²⁵Na in the d5/2–s1/2–d3/2 shell model with a Gaussian force, spin 5/2

²⁵Na is modelled as three protons and six neutrons outside an inert ¹⁶O core, in the finite basis of the orbits 0d5/2, 1s1/2 and 0d3/2 at ε = 0, 0.9 and 5.1 MeV. They interact only through the force v exp(−r₁₂²/(0.6 b)²), for oscillator orbitals of length b, with v = −72, −48, −12 and 30 MeV in triplet-even, singlet-even, triplet-odd and singlet-odd states. Bound E, the lowest of the 4,093 levels with spin I = 5/2.

Bounds are rounded outwards (lower ones down, upper ones up). Gaps come from the printed numbers, and each set of other percentages is rounded to sum to 100%, counting any unlisted rest.

Diagonal elements of the interaction V, in MeV:
d5/2–d5/2, J = 0…5: −1.70, −1.15, −0.51, −0.83, −0.26, −1.63
d5/2–s1/2, J = 2, 3: −0.44, −1.43 (T = 0) and −0.61, −0.09 (T = 1)
d5/2–d3/2, J = 1…4: −2.97, −1.36, −0.68, −1.63 (T = 0) and −0.15, −0.31, −0.06, −0.88 (T = 1)
s1/2–s1/2, J = 0, 1: −1.35, −2.02
s1/2–d3/2, J = 1, 2: −1.43, −0.77 (T = 0) and −0.09, −0.43 (T = 1)
d3/2–d3/2, J = 0…3: −1.19, −0.95, −0.30, −1.35
Between J = 0 pairs in d5/2, s1/2, d3/2, V ≈ [−1.70, −0.53, −1.26; −0.53, −1.35, −0.43; −1.26, −0.43, −1.19].

Average over all determinants of protons (d5/2)³, neutrons (d5/2)⁶. Pair counts times means of the unrounded V, isospin 0 then 1, are 10.5·(−1.2960) + 25.5·(−0.4404) for d5/2–d5/2. With Σε = 0, this centroid, taken without regard to spin, is −24.84.

H is the sum over 36 pairs of V + (ε₁ + ε₂)/8, whose lowest eigenvalues, with their (J, T), are at least −4.080 (1, 0), −2.651 (0, 1), −2.154 (3, 0) and −1.777 (2, 0). So E ≥ 36·(−4.080) ≥ −146.88. By Sasaki's bound one pair state holds at most (9 − 1)/2 = 4 pairs, so filling the multiplets gives E ≥ 12·(−4.080) + 12·(−2.651) + 12·(−2.154) ≥ −106.62.

Minimizing ⟨H⟩ over two-body density matrices that obey necessary conditions gives a lower bound. Coupled to good angular momentum, the matrix has 63 entries, with ⟨I²⟩ = 35/4 (which fixes the spin only on average) and ⟨T²⟩ ≥ 15/4. D, Q and G require ⟨O†O⟩ ≥ 0 for O = aa, a†a† and a†a, and T1 and T2 require ⟨O†O + OO†⟩ ≥ 0 for a†a†a† and a†a†a, in blocks labelled by the rank and isospin of O. Where a row's optimum clearly violates a block not yet imposed, one is named. The last row gives up isospin averaging, to fix exactly Z = 3 valence protons.
conditions | blocks, largest size | E ≥ | gap | violated eigenvalue | time
D | 10, 5 | −74.82 | 1523% | G(1, 0): −6.1 | 20 ms
DQ | 20, 5 | −73.84 | 1491% | G(1, 0): −3.5 | 40 ms
DG | 22, 8 | −34.64 | 218% | Q(3, 0): −0.023 | 50 ms
DQG | 32, 8 | −34.62 | 218% | T2(3/2, 1/2): −0.25 | 60 ms
+T1 | 45, 22 | −33.06 | 167% | T2(5/2, 1/2): −0.13 | 0.1 s
+T2 | 60, 66 | −31.13 | 104% | – | 1 s
+sharp Z | 64, 130 | −29.28 | 44% | – | 13 s
From above, diagonalization (18,411 states, 1 s) gives −27.92. So −29.28 ≤ E ≤ −27.92 MeV, with the lower bound from the +sharp Z row, whose own certificate isn't printed. Gaps to that upper bound are shares of 3.08 MeV, the trial state's gain below the centroid.

In the trial state, the DQG certificate's squares make up its gap of 6.70 MeV (G 73%, D 24%, Q 3%). Of its 12 G blocks, these matter most. Listed, from unrounded values, are the lowest eigenvalue at the DQ optimum, the MeV lost if the block is dropped, its squares' value in the trial state, and the main transitions in its leading square.
block | eigenvalue | loss | value | transitions
(1, 1) | −1.15 | 3.4 | 1.80 | 52% d3/2→d5/2, 20% d5/2→d5/2, 13% s1/2→s1/2
(1, 0) | −3.51 | 3.4 | 0.23 | 55% d3/2→d5/2, 30% d3/2→d3/2, 12% s1/2→s1/2
(3, 0) | −1.84 | 2.0 | 0.63 | 44% d3/2→d5/2, 37% d3/2→d3/2, 18% d5/2→d5/2
(2, 0) | −1.95 | 1.2 | 0.50 | 46% d3/2→s1/2, 24% s1/2→d5/2, 18% d5/2→s1/2
(2, 1) | −0.38 | 1.0 | 0.63 | 29% d3/2→s1/2, 26% d3/2→d5/2, 16% s1/2→d5/2
(3, 1) | −0.33 | 0.21 | 0.86 | 46% d3/2→d5/2, 26% d5/2→d5/2, 13% s1/2→d5/2
(0, 1) | −0.68 | 0.15 | 0.20 | 60% d3/2→d3/2, 25% s1/2→s1/2, 15% d5/2→d5/2

The orbits' occupations (uncertified), and the number of pairs in the fullest J = 0 isotriplet:
optimum | d5/2 | s1/2 | d3/2 | pairs
DQ | 5.24 | 2.16 | 1.61 | 20.85
DQG | 6.30 | 1.92 | 0.77 | 1.67
+T1 | 6.30 | 1.79 | 0.91 | 1.56
+T2 | 6.91 | 1.45 | 0.64 | 1.97
diagonalization | 7.84 | 0.86 | 0.31 | 2.06

The lowest level of each of these spins, with the same H, has these two lower bounds and upper bound:
I | DQG | +T2, proton number fixed exactly | E ≤
1/2 | −34.92 | −29.76 | −27.70
3/2 | −34.83 | −29.58 | −27.58
5/2 | −34.62 | −29.28 | −27.92
7/2 | −34.29 | −28.84 | −26.51
9/2 | −33.86 | −28.25 | −26.64
11/2 | −33.30 | −27.49 | −25.49
13/2 | −32.62 | −26.50 | −24.80
These figures can't order I = 1/2, 3/2, 7/2 or 9/2 against I = 5/2. Above the I = 5/2 level, I = 11/2 lies at 0.43 to 3.79 and I = 13/2 lies at 1.42 to 4.48 MeV.